Local energies of the XYZ chain

Each site n ∈ ℤ has a spin ½, with Pauli matrices Xₙ, Yₙ, Zₙ, and

H = Σₙ [XₙXₙ₊₁ + 0.75 YₙYₙ₊₁ + 0.5 ZₙZₙ₊₁].

Bound the ground-state energy per site, e, by Barta's inequality with Jastrow functions.

Bounds are rounded outwards (lower ones down, upper ones and ⟨H⟩ up), but a fraction's decimal after ≈ is rounded to the nearest. Gaps come from the printed bounds.

Turning sites 1, 3, … by π about z leaves no positive off-diagonal element. The ground state is then nonnegative, so for any ψ > 0, e is an average of the local energy Hψ/ψ per site over configurations, and at least its minimum.

For ψ = 1 the local energy is 0.25 on the repeated pattern ↑, −2.25 on ↑↓, −17/12 on ↑↑↓ and −1 on ↑↑↑↓, and a search of all patterns finds nothing lower than −2.25.

For ψ = Πₙ u^((1/2) ZₙZₙ₊₁), lowering Zₙ and lowering Zₙ₊₁ multiplies ψ by u^(−Zₙ₋₁ − Zₙ₊₂); lowering Zₙ and raising Zₙ₊₁, by u^(−Zₙ₋₁ + Zₙ₊₂) (with the values before the move).

pattern | local energy | at u = 7/9
↑ | 0.5 − 0.25u⁻² | 0.0867
↑↓ | −0.5 − 1.75u² | −1.5586
↑↑↓ | −4/3 − (1/12)u² | −1.3837
↑↑↑↓ | −1 | −1.0000
↑↑↓↓ | −0.875u⁻² − 0.125u² | −1.5220

Each piece of the local energy depends on at most four consecutive spins, so a configuration is a path through overlapping words, and the lowest is a cycle. The table shows a few, including the lowest from a search of them all, the pattern ↑↓, so e ≥ −505/324 ≈ −1.5586.

For ψ = Πₙ u^((1/2) ZₙZₙ₊₁) v^((1/2) ZₙZₙ₊₂) w^((1/2) ZₙZₙ₊₃), lowering Zₙ and lowering Zₙ₊₁ multiplies ψ by u^(−Zₙ₋₁ − Zₙ₊₂) v^(−Zₙ₋₂ − Zₙ₋₁ − Zₙ₊₂ − Zₙ₊₃) w^(−Zₙ₋₃ − Zₙ₋₂ − Zₙ₊₃ − Zₙ₊₄); lowering Zₙ and raising Zₙ₊₁, by u^(−Zₙ₋₁ + Zₙ₊₂) v^(−Zₙ₋₂ + Zₙ₋₁ − Zₙ₊₂ + Zₙ₊₃) w^(−Zₙ₋₃ + Zₙ₋₂ − Zₙ₊₃ + Zₙ₊₄).

pattern | local energy | at u = 13/23, v = 21/25, w = 20/21
↑ | 0.5 − 0.25u⁻²v⁻⁴w⁻⁴ | −1.4105
↑↓ | −0.5 − 1.75u²v⁻⁴w⁴ | −1.4238
↑↑↓ | −1/6 − (7/6)v²w⁻⁴ − (1/12)u²w⁻⁴ | −1.1996
↑↑↑↓ | −0.125w⁻² − 0.875w² | −0.9315
↑↑↑↓↓↓ | 1/6 − (7/12)u⁻²w⁴ − (1/6)v²w⁴ | −1.4323
↑↑↓↑↓↓ | −0.75 − (7/24)(u⁻²v⁴w⁻⁴ + u²w⁻⁴) − (1/12)u²v² | −1.43454

With words of eight spins, the search finds no cycle below the pattern ↑↑↓↑↓↓, so e ≥ −1.4346.

A matrix-product state of bond dimension 32 gives e ≤ −1.355. Each row below optimizes one factor for every product of z components of its type and of even degree. The factors printed above were simplified, so a row of the same type can do better. A gap is the distance to −1.355 as a fraction of |e| ≈ 1.355.

products | factors | e ≥ | gap | some lowest patterns | ⟨H⟩ in ψ | time
pairs, distance ≤ 1 | 1 | −1.543 | 14% | ↑↓, ↑↑↓↓ | −1.240 | 0.01 s
pairs, distance ≤ 2 | 2 | −1.525 | 13% | ↑↓, ↑↑↓↓, ↑↑↑↓↓↓ | −1.317 | 0.01 s
pairs, distance ≤ 3 | 3 | −1.431 | 5.6% | ↑, ↑↓, ↑↑↑↓↓↓ | −1.330 | 0.01 s
pairs, distance ≤ 4 | 4 | −1.431 | 5.6% | ↑, ↑↓, ↑↑↓↓ | −1.331 | 0.01 s
pairs, distance ≤ 5 | 5 | −1.420 | 4.8% | ↑, ↑↓, ↑↑↓↓ | −1.329 | 0.03 s
pairs, distance ≤ 6 | 6 | −1.415 | 4.4% | ↑, ↑↓, ↑↑↓↓ | not computed | 0.1 s
degree ≤ 4, distance ≤ 5 | 15 | −1.396 | 3.0% | ↑↓, ↑↑↓↓, ↑↓↓↓↓↓↓ | −1.3467 | 0.1 s
degree ≤ 4, distance ≤ 6 | 26 | −1.394 | 2.9% | ↑↓, ↑↑↓↓, ↑↑↑↑↑↓↓ | not computed | 0.6 s

So local energies and that state give −1.394 ≤ e ≤ −1.355. The lower bound comes from the optimized factors of the row “degree ≤ 4, distance ≤ 6”, by a separate certificate that is not printed. For comparison, locally translation-invariant density matrices on seven spins give e ≥ −1.392 (0.5 s). Altogether, with those density matrices, −1.392 ≤ e ≤ −1.355.